Order of two Bloch levels at X in a face-centred cubic lattice with space group Fm3̄c

A particle in the infinite continuum has H = −∇² + V, with

V = −4 C₁ − 3 C₂
C₁ = cos 4x cos 2y + cos 4x cos 2z + cyclic
C₂ = cos 5x cos 3y cos z − cos 5x cos y cos 3z + cyclic

Lengths are in units of a/2π and energies of (2πħ/a)²/2m, for a cube of side a. Reciprocal vectors G = (h, j, l) have integer entries that are all even or all odd, and |G|² = h² + j² + l².

At Bloch vector k = (1, 0, 0), sector A is even under (x, y, z) → (−x, y, z), (x, z, y + π) and (x, −y, z). Sector B is even under (x, −y, z), and odd under (−x, y, z) and (x + π, −z, −y). Bound their lowest levels, E_A and E_B, and Δ = E_B − E_A. “+ cyclic” adds the two images, under x → y → z → x, of all the terms before it in its sum.

Bounds are rounded outwards (lower ones down, upper ones up), and each term in a sum's upper bound is rounded up. Percentages and bounds on Δ come from the printed numbers.

Term by term V ≥ −(4×6 + 3×6) = −42, and subdividing the cell proves V ≥ v = −24.1.

Sector A has symmetrized waves of kinetic energy 1, 5, 9, …, of which twelve are needed.

function | kinetic energy t | mean square
f₁ = cos x | 1 | 1/2
f₂ = cos 3x cos 2y + cos 3x cos 2z | 13 | 1/2
f₃ = cos x cos 4y + cos x cos 4z | 17 | 1/2
f₄ = cos x cos 4y cos 2z + cos x cos 2y cos 4z | 21 | 1/4
f₅ = cos 3x cos 4y + cos 3x cos 4z | 25 | 1/2
f₆ = cos 4x cos 3y cos z − cos 4x cos y cos 3z | 26 | 1/4
f₇ = cos 5x cos 2y + cos 5x cos 2z | 29 | 1/2
f₈ = cos 2x cos 5y cos z − cos 2x cos y cos 5z | 30 | 1/4
f₉ = cos 5y cos 3z − cos 3y cos 5z | 34 | 1/2
f₁₀ = cos 2x cos 5y cos 3z − cos 2x cos 3y cos 5z | 38 | 1/4
f₁₁ = cos 4x cos 5y cos z − cos 4x cos y cos 5z | 42 | 1/4
f₁₂ = cos 6x cos 3y cos z − cos 6x cos y cos 3z | 46 | 1/4

C₁f₁ = (1/2) f₂ + (1/2) f₃ + f₄ + (1/2) f₅ + (1/2) f₇
C₂f₁ = (1/2) f₆ − (1/2) f₈ + (1/2) f₉ + (1/2) f₁₀ − (1/2) f₁₁ + (1/2) f₁₂
Vf₁ = −2 f₂ − 2 f₃ − 4 f₄ − 2 f₅ − 1.5 f₆ − 2 f₇ + 1.5 f₈ − 1.5 f₉ − 1.5 f₁₀ + 1.5 f₁₁ − 1.5 f₁₂

So f₁ has energy θ = 1, and squared couplings (after normalization) w₂ = 2² = 4, w₃ = 2² = 4, w₄ = 4²/2 = 8, w₅ = 2² = 4, w₆ = 1.5²/2 = 1.125, w₇ = 2² = 4, w₈ = 1.5²/2 = 1.125, w₉ = 1.5² = 2.25, w₁₀ = 1.5²/2 = 1.125, w₁₁ = 1.5²/2 = 1.125 and w₁₂ = 1.5²/2 = 1.125. W = V − v is nonnegative with mean 24.1 in f₁, so Cauchy–Schwarz gives W ≥ |Wf₁⟩⟨Wf₁|/⟨f₁, Wf₁⟩ (Aronszajn). This rank-one term lifts the lowest level of −∇² + v from −23.1 to at least E, for any E between that and the next level, −19.1, at which Σ w/(t + v − E) ≤ 24.1²/(E + 23.1) − 24.1. At E = −19.11 the left side is 4/8.01 + 4/12.01 + 8/16.01 + 4/20.01 + 1.125/21.01 + 4/24.01 + 1.125/25.01 + 2.25/29.01 + 1.125/33.01 + 1.125/37.01 + 1.125/41.01 ≤ 0.500 + 0.334 + 0.500 + 0.200 + 0.054 + 0.167 + 0.045 + 0.078 + 0.035 + 0.031 + 0.028 = 1.972 and the right is at least 121.466, so E_A ≥ −19.11. V averages −1 in f₄, so f₁ + u f₄ has energy (1 − 4 u + 10 u²)/(1 + 0.5 u²), and u = 0.21 gives E_A ≤ 0.59.

Sector B starts at t = 1, 5, 9, …, of which eleven are needed.

function | t | mean square
g₁ = sin x | 1 | 1/2
g₂ = sin 3x cos 2y + sin 3x cos 2z | 13 | 1/2
g₃ = sin x cos 4y + sin x cos 4z | 17 | 1/2
g₄ = sin x cos 4y cos 2z + sin x cos 2y cos 4z | 21 | 1/4
g₅ = sin 3x cos 4y + sin 3x cos 4z | 25 | 1/2
g₆ = sin 4x cos 3y cos z − sin 4x cos y cos 3z | 26 | 1/4
g₇ = sin 5x cos 2y + sin 5x cos 2z | 29 | 1/2
g₈ = sin 2x cos 5y cos z − sin 2x cos y cos 5z | 30 | 1/4
g₉ = sin 2x cos 5y cos 3z − sin 2x cos 3y cos 5z | 38 | 1/4
g₁₀ = sin 4x cos 5y cos z − sin 4x cos y cos 5z | 42 | 1/4
g₁₁ = sin 6x cos 3y cos z − sin 6x cos y cos 3z | 46 | 1/4

C₁g₁ = −(1/2) g₂ − (1/2) g₃ + g₄ + (1/2) g₅ + (1/2) g₇
C₂g₁ = −(1/2) g₆ + (1/2) g₈ + (1/2) g₉ − (1/2) g₁₀ + (1/2) g₁₁
Vg₁ = 2 g₂ + 2 g₃ − 4 g₄ − 2 g₅ + 1.5 g₆ − 2 g₇ − 1.5 g₈ − 1.5 g₉ + 1.5 g₁₀ − 1.5 g₁₁

Here θ = 1, and w₂ = 2² = 4, w₃ = 2² = 4, w₄ = 4²/2 = 8, w₅ = 2² = 4, w₆ = 1.5²/2 = 1.125, w₇ = 2² = 4, w₈ = 1.5²/2 = 1.125, w₉ = 1.5²/2 = 1.125, w₁₀ = 1.5²/2 = 1.125 and w₁₁ = 1.5²/2 = 1.125. Now W has mean 24.1, and E = −19.11 lies between −23.1 and −19.1. The sum is 4/8.01 + 4/12.01 + 8/16.01 + 4/20.01 + 1.125/21.01 + 4/24.01 + 1.125/25.01 + 1.125/33.01 + 1.125/37.01 + 1.125/41.01 ≤ 0.500 + 0.334 + 0.500 + 0.200 + 0.054 + 0.167 + 0.045 + 0.035 + 0.031 + 0.028 = 1.894, against 24.1²/3.99 − 24.1 ≥ 121.466, so E_B ≥ −19.11. V averages 1 in g₄, so g₁ + u g₄ has energy (1 − 4 u + 11 u²)/(1 + 0.5 u²), and u = 0.19 gives E_B ≤ 0.63.

So far −19.7 ≤ Δ ≤ 19.74, which leaves the order open. Now let P project on a sector's n functions of least kinetic energy, listed above or not. Ritz's upper bound ignores the rest. Schur's lower bound keeps the couplings to them, but lowers V to −24.1 among them. Aronszajn's lowers W = V + 24.1 ≥ 0 to WP(PWP)⁻¹PW, and also bounds the second level, which Temple's inequality needs.

sector | n | Ritz (upper) | Schur | Aronszajn | Temple | (upper − best lower)/splitting | time
A | 1 | 1.00 | −19.11 | −19.11 | no bound | 1164% | 5 ms
A | 4 | 1.00 | −14.14 | −14.11 | no bound | 874% | 5 ms
A | 9 | 0.11 | −6.78 | −5.69 | no bound | 336% | 6 ms
A | 20 | −1.48 | −2.34 | −2.21 | −9.68 | 42% | 8 ms
A | 46 | −1.891 | −1.944 | −1.940 | −2.923 | 2.8% | 14 ms
A | 102 | −1.92955 | −1.93029 | −1.93026 | −1.95820 | 0.041% | 39 ms
A | 228 | −1.9301718 | −1.9301734 | −1.9301733 | −1.9302740 | 8.7×10⁻⁵% | 0.2 s
B | 1 | 1.00 | −19.11 | −19.11 | no bound | 1164% | 4 ms
B | 4 | 1.00 | −11.82 | −11.33 | no bound | 714% | 4 ms
B | 9 | 0.15 | −1.92 | −1.70 | no bound | 107% | 6 ms
B | 22 | −0.14 | −0.27 | −0.27 | −0.95 | 7.5% | 9 ms
B | 49 | −0.2002 | −0.2031 | −0.2031 | −0.2501 | 0.17% | 15 ms
B | 109 | −0.202240 | −0.202280 | −0.202280 | −0.203464 | 0.0023% | 42 ms
B | 242 | −0.20227260 | −0.20227272 | −0.20227272 | −0.20227875 | 6.9×10⁻⁶% | 0.2 s

Hence 1.72789908 ≤ Δ ≤ 1.72790070, and A is lower. Among all the levels at this k (uncertified), E_B is band 3.

First-order perturbation theory gives Δ = 0, missing the splitting. Second order gives 1 − 4/12 − 4/16 − 8/20 − 4/24 − 1.125/25 − 4/28 − 1.125/29 − 2.25/33 − 1.125/37 − 1.125/41 − 1.125/45 ≈ −0.528 for A, which is provably too high, by about 81% of |Δ|. For B it gives 1 − 4/12 − 4/16 − 8/20 − 4/24 − 1.125/25 − 4/28 − 1.125/29 − 1.125/37 − 1.125/41 − 1.125/45 ≈ −0.459, which is provably too low, by about 15% of |Δ|.

Against E_A ≈ −1.93, at n = 9 the Ritz value, 0.11, is 2.04 too high and the Schur bound, −6.78, is 4.85 too low. The omitted part of the state has mean kinetic energy 27 and mean potential −8 (uncertified), where the bound assumes −24.1. Giving every omitted function the least of their kinetic energies, 21, makes the Schur bound −8.92, which multiplies its error by 1.4. Using the floor −42 instead makes the Schur bound −21.94, which multiplies its error by 4.1.